Klein–Gordon levels of a spinless particle in the Gaussian well, from both sides

In the continuum in two dimensions (ħ = c = 1, unit mass), (E − V)²ψ = (1 − ∇²)ψ with V = −0.3e^(−0.02r²). Bound the lowest positive E for m = 0, |m| = 1 and |m| = 2. Errors are relative to the binding energy 1 − E.

Bounds are rounded outwards (lower ones down, upper ones up). Errors come from the printed numbers.

In each sector, and for any φ(r), completing a square gives 1 − ∇² ≥ M = 1 + φ′ + (2|m| + 1)φ/r − φ². A solution needs (E − V)² ≥ M somewhere, and V ≤ 0, so E ≥ inf L with L = V + √M. From above, a trial energy E < 1 is at or above the level once ⟨(E − V)²⟩ ≥ 1 + ⟨p²⟩ in some state, so any reduced radial function u gives E ≤ ⟨V⟩ + √(1 + ⟨p²⟩ − ⟨V²⟩ + ⟨V⟩²). From a simple start, and with coefficients from convex optimization, each step adds the term that does best and can be rounded and proved in interval arithmetic, with near ties going to the shorter formula. A few of the others, picked by rank, are compared with it, using unrounded and uncertified optima. The tables give L at a few radii, the lower bound's error, and the time to round and prove it. Errors are measured from the middle of a validated node count's interval.

Take m = 0.
1. With φ = 0.2, M = 0.2/r + 0.96 and L ≥ 0.752, tightest at r ≈ 2.1.
2. Adding r/(100 + r²) removes 95% of the error. That gain would be 89% as large with r/√(25 + r²) and 35% with 1/(1 + r). The constant drops out. With φ = 10.3r/(100 + r²), M = 1 + 20.6/(100 + r²) − 126.69r²/(100 + r²)² and L ≥ 0.7948, tightest at r ≈ 3.2.
3. Adding r/√(100 + r²) removes 72% of the error. That gain would be 96% as large with r/(25 + r²) and 1.1% with r e^(−2r). With φ = 5.9r/(100 + r²) + 0.434r/√(100 + r²), M = 1 + 0.868/√(100 + r²) + 11.8/(100 + r²) − 0.188356r²/(100 + r²) − 5.5552r²/(100 + r²)^(3/2) − 46.61r²/(100 + r²)² and L ≥ 0.7966, tightest at r ≈ 3.1 and 17.
4. Adding r/√(25 + r²) removes 80% of the error. That gain would be 94% as large with r/(25 + r²) and 1.2% with r e^(−2r). With φ = 7.1r/(100 + r²) + 0.442r/√(100 + r²) − 0.0666r/√(25 + r²), φ′ + φ/r = 1420/(100 + r²)² + 0.442(200 + r²)/(100 + r²)^(3/2) − 0.0666(50 + r²)/(25 + r²)^(3/2) and L ≥ 0.79715, tightest at r ≈ 0 and 3.8.
A node count gives 0.79728563 < E < 0.79728564.
step | L(0.3) | L(1.3) | L(2.7) | L(4.5) | L(7) | error | time
1 | 0.976 | 0.765 | 0.758 | 0.802 | 0.882 | 22% | 20 ms
2 | 0.7981 | 0.7971 | 0.7951 | 0.7968 | 0.8140 | 1.2% | 40 ms
3 | 0.79761 | 0.79727 | 0.79665 | 0.79739 | 0.80164 | 0.34% | 80 ms
4 | 0.79717 | 0.79723 | 0.79722 | 0.79722 | 0.79856 | 0.067% | 0.2 s
u = √r e^(−0.3r) has ⟨p²⟩ = 0.09, ⟨V⟩ ≈ −0.2328 and ⟨V²⟩ ≈ 0.0587, so the root is about 1.0419 and E ≤ 0.810 (6.3%). u = √r e^(−0.82√(r² + 64)) has ⟨p²⟩ ≈ 0.08926980, ⟨V⟩ ≈ −0.24531943 and ⟨V²⟩ ≈ 0.06242230, so the root is about 1.04260689 and E ≤ 0.7972875 (0.00092%). The Schrödinger level, near 0.79931 with its rest mass, is too high by about 1.0%.

Take |m| = 1.
1. With φ = 0.4, M = 1.2/r + 0.84 and L ≥ 0.849, tightest at r ≈ 4.0.
2. Adding r/(100 + r²) removes 90% of the error. That gain would be 85% as large with r e^(−0.1r). The constant drops out. With φ = 10.3r/(100 + r²), M = 1 + 41.2/(100 + r²) − 126.69r²/(100 + r²)² and L ≥ 0.8793, tightest at r ≈ 4.5.
3. Adding r/(400 + r²) removes 67% of the error. That gain would be 90% as large with r/√(100 + r²). With φ = 8r/(100 + r²) + 8.37r/(400 + r²), M = 1 + 32/(100 + r²) + 33.48/(400 + r²) − 80r²/(100 + r²)² − 133.92r²/((100 + r²)(400 + r²)) − 86.7969r²/(400 + r²)² and L ≥ 0.8815, tightest at r ≈ 4.2 and 15.
A node count gives 0.8826052 < E < 0.8826053.
step | L(1) | L(2.7) | L(4.4) | L(6.5) | L(10) | error | time
1 | 1.134 | 0.874 | 0.851 | 0.883 | 0.939 | 29% | 10 ms
2 | 0.8873 | 0.8825 | 0.8794 | 0.8836 | 0.9024 | 2.8% | 40 ms
3 | 0.8843 | 0.8825 | 0.8816 | 0.8835 | 0.8859 | 0.94% | 60 ms
u = r^(3/2) e^(−0.39r) has ⟨p²⟩ = 0.1521, ⟨V⟩ ≈ −0.18088 and ⟨V²⟩ ≈ 0.03828, so the root is about 1.07076 and E ≤ 0.8899 (6.2%). u = r^(3/2) e^(−0.787√(r² + 64)) has ⟨p²⟩ ≈ 0.1586543, ⟨V⟩ ≈ −0.1921319 and ⟨V²⟩ ≈ 0.0404315, so the root is about 1.0747732 and E ≤ 0.882642 (0.031%).

Take |m| = 2.
1. With φ = 0.37, M = 1.85/r + 0.8631 and L ≥ 0.9281, tightest at r ≈ 4.8 and ∞.
2. Adding r/(100 + r²) removes 92% of the error. That gain would be 90% as large with r e^(−0.1r). The constant drops out. With φ = 10.2r/(100 + r²), M = 1 + 61.2/(100 + r²) − 124.44r²/(100 + r²)² and L ≥ 0.9529, tightest at r ≈ 6.2.
3. Adding r/(25 + r²) removes 71% of the error. That gain would be 64% as large with r e^(−0.2r). With φ = 10.82r/(100 + r²) − 0.314r/(25 + r²), M = 1 − 1.884/(25 + r²) + 64.92/(100 + r²) + 0.529404r²/(25 + r²)² + 6.79496r²/((100 + r²)(25 + r²)) − 138.7124r²/(100 + r²)² and L ≥ 0.95446, tightest at r ≈ 0, 6.1 and 15.
A node count gives 0.9550862 < E < 0.9550863.
step | L(2) | L(4.1) | L(6.1) | L(8.7) | L(10) | error | time
1 | 1.0603 | 0.9321 | 0.9375 | 0.9712 | 0.9832 | 60% | 10 ms
2 | 0.9650 | 0.9564 | 0.9529 | 0.9553 | 0.9568 | 4.9% | 40 ms
3 | 0.95574 | 0.95540 | 0.95447 | 0.95559 | 0.95605 | 1.4% | 90 ms
u = r^(5/2) e^(−0.43r) has ⟨p²⟩ = 0.1849, ⟨V⟩ ≈ −0.12794 and ⟨V²⟩ ≈ 0.02168, so the root is about 1.08609 and E ≤ 0.9582 (6.9%). u = r^(5/2) e^(−0.622√(r² + 36)) has ⟨p²⟩ ≈ 0.1973612, ⟨V⟩ ≈ −0.1372081 and ⟨V²⟩ ≈ 0.0229189, so the root is about 1.0923682 and E ≤ 0.955161 (0.17%).

Without the node counts, the best bounds above put the steps from one of these levels to the next between 0.0842 and 0.0855, and between 0.0718 and 0.0737.